Lehmann's bounds on two ¹Σg⁺ levels of O₂¹⁴⁺ at R = 0.25 bohr

Two electrons move in the continuum around fixed nuclei: O(1) and O(2) are a distance R apart, where R = 0.25. In atomic units Ĥ = h₁ + h₂ + 1/r₁₂, with h = −∇²/2 − 8/r_O(1) − 8/r_O(2). Energies omit the nuclear repulsion, 64/0.25 = 256. The point group is D∞h, of whose rotations about the z axis only multiples of 45° are used to sort the states. In the sector ¹Σg⁺ (totally symmetric), the levels are E₀ ≤ E₁ ≤ …, with each multiplet counted once. Enclose the lowest few together.

Energy bounds are rounded outwards (lower ones and ρ down, upper ones up), and certified gaps are rounded up. The height above E₀ and its percentage come from the printed bounds.

The states of h below −6.3 are counted by the eigenvalues above 1 of its Birman–Schwinger kernel. Expanding that in 1300 Sturmians, with a bound on the rest, shows that eigenvalue number 31 is at most 0.939, so there are only 30: 6×σg + 4×σu + 4×πu + 2×πg + 2×δg + δu + φu. Gaussian orbitals |i⟩ approximate those, and πg + σu + 2×σg + πu more allow for correlation. Bounds on their residuals prove h ≥ Σ eᵢ|i⟩⟨i| − 6.3(1 − P), where P projects on all 37. These are the main ones used below, with their radius about the centre of charge and their e:

orbital | √⟨r²⟩ | e
1σg | 0.193 | −70.571
1σu | 0.274 | −42.724
2σg | 0.558 | −23.096
3σg | 0.65 | −15.090
4σg | 1.1 | −11.372
5σg | 1.3 | −8.371
6σg | 1.9 | −6.749

Without repulsion a configuration has its bare energy, the sum of its e. A state with an electron outside P is only known to lie above −70.571 − 6.3 = −76.871, a ceiling on every bound from these orbitals. Bazley's projection restores part of the repulsion: by Cauchy–Schwarz, 1/r₁₂ is at least the operator that is (Q r₁₂ Q)⁻¹ on a set Q of configurations and 0 elsewhere, so that replacement lowers every level.

Alone in Q, a configuration is lifted by 1/⟨r₁₂⟩, which is less than its true ⟨1/r₁₂⟩, while the others stay at their bare energies. The lowest few are:

sector | configuration | bare | ⟨r₁₂⟩ | bare + 1/⟨r₁₂⟩ | ⟨1/r₁₂⟩
¹Σg⁺ | (1σg)² | −70.571 − 70.571 = −141.142 | 0.2486 | −137.12 | 5.29
¹Σg⁺ | 1σg 2σg | −70.571 − 23.096 = −93.667 | 0.5454 | −91.83 | 2.51
¹Σg⁺ | 1σg 3σg | −70.571 − 15.090 = −85.661 | 0.6279 | −84.07 | 2.00
¹Σg⁺ | (1σu)² | −42.724 − 42.724 = −85.448 | 0.3470 | −82.57 | 4.09
¹Σg⁺ | 1σg 4σg | −70.571 − 11.372 = −81.943 | 1.070 | −81.01 | 1.28
¹Σg⁺ | 1σg 5σg | −70.571 − 8.371 = −78.942 | 1.257 | −78.15 | 1.09
¹Σg⁺ | 1σg 6σg | −70.571 − 6.749 = −77.320 | 1.787 | −76.76 | 0.780

That projection supplies a ρ ≤ Eₙ. Take the lowest n Ritz functions ψ of K correlated Gaussians, with upper bounds λ and residuals r = (Ĥ − λ)ψ. If their matrix of (Ĥ − x)(Ĥ − ρ) has k negative eigenvalues, then at least k levels lie between x and ρ, so Eₙ₋ₖ > x. That is Lehmann's bound. Even with half its kinetic energy, h is certified to stay above −104. So with T the electrons' kinetic energy and any s > 0, Ĥ + c ≥ (T + s)/2 for c = 208 + s/2. Dividing the product by Ĥ + c gives a weighted bound, in which (ρ + c)μ takes the place of ‖r‖² when x is near λ, for a certified μ ≥ 2⟨r|(T + s)⁻¹|r⟩. For comparison, "one by one" estimates the gap from applying that to single functions from the top down, each taking as its ρ the better of the result for the level above and Bazley's bound on it.

¹Σg⁺ has 8·9/2 (σg⊗σg) + 5·6/2 (σu⊗σu) + 5·6/2 (πu⊗πu) + 3·4/2 (πg⊗πg) + 2·3/2 (δg⊗δg) + 1·2/2 (δu⊗δu) + 1·2/2 (φu⊗φu) = 77 configurations. With Q made from the lowest orbitals:

orbitals | size of Q | E₀ ≥ | E₁ ≥ | E₂ ≥
1 | 1 | −137.120 | −93.667 | −85.661
2 | 2 | −136.976 | −93.667 | −85.661
4 | 3 | −136.943 | −93.667 | −85.661
5 | 5 | −136.841 | −91.743 | −85.661
7 | 10 | −136.817 | −91.724 | −84.062
13 | 14 | −136.803 | −91.722 | −84.062
18 | 28 | −136.768 | −91.634 | −83.991
30 | 49 | −136.752 | −91.608 | −83.985
33 | 57 | −136.677 | −91.584 | −83.980
37 | 77 | −136.327 | −91.346 | −83.886

Take n = 2, ρ = −83.89, s = 50 and c = 233. In brackets is each Ritz value's gap to its weighted lower bound, with both rounded outwards:

K | λ₀ | λ₁ | seconds
8 | −135.695 (1.654) | −90.954 (11.019) | 0.5
16 | −135.908 (0.324) | −91.171 (1.923) | 0.9
32 | −135.948 (0.035) | −91.217 (0.351) | 1.9
64 | −135.9523 (0.0037) | −91.225 (0.030) | 5.1
128 | −135.95279 (0.00029) | −91.2257 (0.0025) | 14
256 | −135.952824 (0.000025) | −91.22577 (0.00027) | 44

At K = 256, the certified gaps compare with the estimates from the matrix's diagonal alone:

level | ‖r‖²/(ρ − λ) | unweighted gap | μ(ρ + c)/(ρ − λ) | weighted gap | one by one
E₀ | 28.8/52.062824 ≈ 0.55 | 0.56 | 8.29×10⁻⁶·149.11/52.062824 ≈ 2.4×10⁻⁵ | 0.000025 | 2.6×10⁻⁵
E₁ | 21.6/7.33577 ≈ 2.9 | 3.0 | 1.25×10⁻⁵·149.11/7.33577 ≈ 0.00025 | 0.00027 | 0.00025

level | leading configurations (uncertified) | best enclosure | height above E₀
E₀ | (1σg)² over 99% | [−135.952849, −135.952824] | —
E₁ | 1σg 2σg over 99% | [−91.22604, −91.22577] | [44.726784, 44.727079] (±0.00033%)